⁶¹Cu in the p3/2–f5/2–p1/2 shell model with a surface delta force, spin 5/2

⁶¹Cu is modelled as one proton and four neutrons outside an inert ⁵⁶Ni core, in the finite basis of the orbits 1p3/2, 0f5/2 and 1p1/2 at ε = 0, 0.8 and 1.1 MeV. They interact only through the surface delta force −4πA δ(Ω₁₂), with all radial integrals set to 1 and A = 0.3 MeV for pairs of isospin 0 and 0.4 MeV for isospin 1. Bound E, the lowest of the 177 levels with spin I = 5/2.

Bounds are rounded outwards (lower ones down, upper ones up). Gaps come from the printed numbers.

Diagonal elements of the interaction V, in MeV:
p3/2–p3/2, J = 0…3: −0.80, −0.36, −0.16, −0.36
p3/2–f5/2, J = 1…4: −1.08, −0.43, −0.22, −0.43 (T = 0) and 0, −0.14, 0, −0.46 (T = 1)
p3/2–p1/2, J = 1, 2: −0.60, −0.36 (T = 0) and 0, −0.32 (T = 1)
f5/2–f5/2, J = 0…5: −1.20, −0.49, −0.27, −0.27, −0.11, −0.43
f5/2–p1/2, J = 2, 3: −0.24, −0.60 (T = 0) and −0.48, 0 (T = 1)
p1/2–p1/2, J = 0, 1: −0.40, −0.30
Between J = 0 pairs in p3/2, f5/2, p1/2, V ≈ [−0.80, −0.98, −0.57; −0.98, −1.20, −0.69; −0.57, −0.69, −0.40].

Average over all determinants of protons (p3/2)¹, neutrons (p3/2)⁴. Pair counts times means of the unrounded V, isospin 0 then 1, are 2.5·(−0.360) + 7.5·(−0.267) for p3/2–p3/2. With Σε = 0, this centroid, taken without regard to spin, is −2.90.

H is the sum over 10 pairs of V + (ε₁ + ε₂)/4, whose lowest eigenvalues, with their (J, T), are at least −2.128 (0, 1), −1.522 (1, 0), −1.061 (2, 1) and −0.835 (1, 0). So E ≥ 10·(−2.128) ≥ −21.28. By Sasaki's bound one pair state holds at most (5 − 1)/2 = 2 pairs, so filling the multiplets gives E ≥ 6·(−2.128) + 4·(−1.522) ≥ −18.86.

Minimizing ⟨H⟩ over two-body density matrices that obey necessary conditions gives a lower bound. Coupled to good angular momentum, the matrix has 63 entries, with ⟨I²⟩ = 35/4 (which fixes the spin only on average) and ⟨T²⟩ ≥ 15/4. D, Q and G require ⟨O†O⟩ ≥ 0 for O = aa, a†a† and a†a, and T1 and T2 require ⟨O†O + OO†⟩ ≥ 0 for a†a†a† and a†a†a, in blocks labelled by the rank and isospin of O. Where a row's optimum clearly violates a block not yet imposed, one is named. The last row gives up isospin averaging, to fix exactly Z = 1 valence proton.
conditions | blocks, largest size | E ≥ | gap | violated eigenvalue | time
D | 10, 5 | −13.70 | 625% | G(1, 0): −0.57 | 20 ms
DQ | 20, 5 | −13.70 | 625% | G(1, 0): −0.57 | 30 ms
DG | 22, 8 | −6.97 | 173% | T2(3/2, 1/2): −0.063 | 50 ms
DQG | 32, 8 | −6.97 | 173% | T2(3/2, 1/2): −0.063 | 60 ms
+T1 | 45, 22 | −6.97 | 173% | T2(3/2, 1/2): −0.063 | 0.2 s
+T2 | 60, 66 | −6.29 | 128% | – | 0.6 s
+sharp Z | 64, 130 | −5.02 | 42% | – | 17 s
From above, diagonalization (579 states, 20 ms) gives −4.39. So −5.02 ≤ E ≤ −4.39 MeV, with the lower bound from the +sharp Z row, whose own certificate isn't printed. Gaps to that upper bound are shares of 1.49 MeV, the trial state's gain below the centroid.

In the trial state, the DQG certificate's squares make up its gap of 2.58 MeV (D 57%, G 43%). Of its 12 G blocks, these matter most. Listed, from unrounded values, are the lowest eigenvalue at the DQ optimum, the MeV lost if the block is dropped, its squares' value in the trial state, and the main transitions in its leading square.
block | eigenvalue | loss | value | transitions
(1, 0) | −0.57 | 2.3 | 0.54 | 41% f5/2→p3/2, 20% p1/2→p1/2, 15% p3/2→f5/2
(2, 0) | −0.55 | 0.36 | 0.25 | 49% f5/2→p3/2, 24% p3/2→f5/2, 16% p1/2→p3/2
(3, 0) | −0.57 | 0.19 | 0.31 | 38% f5/2→f5/2, 37% f5/2→p3/2, 15% p3/2→f5/2

The orbits' occupations (uncertified), and the number of pairs in the fullest J = 0 isotriplet:
optimum | p3/2 | f5/2 | p1/2 | pairs
DQ | 1.83 | 2.45 | 0.72 | 6.48
DQG | 2.38 | 2.04 | 0.58 | 1.70
+T1 | 2.38 | 2.04 | 0.58 | 1.70
+T2 | 2.63 | 1.81 | 0.56 | 1.51
diagonalization | 2.41 | 2.14 | 0.46 | 1.28

The lowest level of each of these spins, with the same H, has these two lower bounds and upper bound:
I | DQG | +T2, proton number fixed exactly | E ≤
1/2 | −7.41 | −5.30 | −4.59
3/2 | −7.25 | −5.23 | −4.95
5/2 | −6.97 | −5.02 | −4.39
7/2 | −6.58 | −4.68 | −3.66
9/2 | −6.05 | −4.19 | −3.26
11/2 | −5.37 | −3.55 | −2.91
13/2 | −4.51 | −2.74 | −1.98
These figures can't order I = 1/2 or 5/2 against I = 3/2. Above the I = 3/2 level, I = 7/2 lies at 0.27 to 1.57, I = 9/2 lies at 0.76 to 1.97 and I = 11/2 lies at 1.40 to 2.32 MeV, and I = 13/2 lies above it too. A mixture of the I = 3/2 and 11/2 trial states has the same ⟨I²⟩ as I = 5/2 and an energy of at most −4.63, so no further positivity condition could lift that spin's bound above that energy.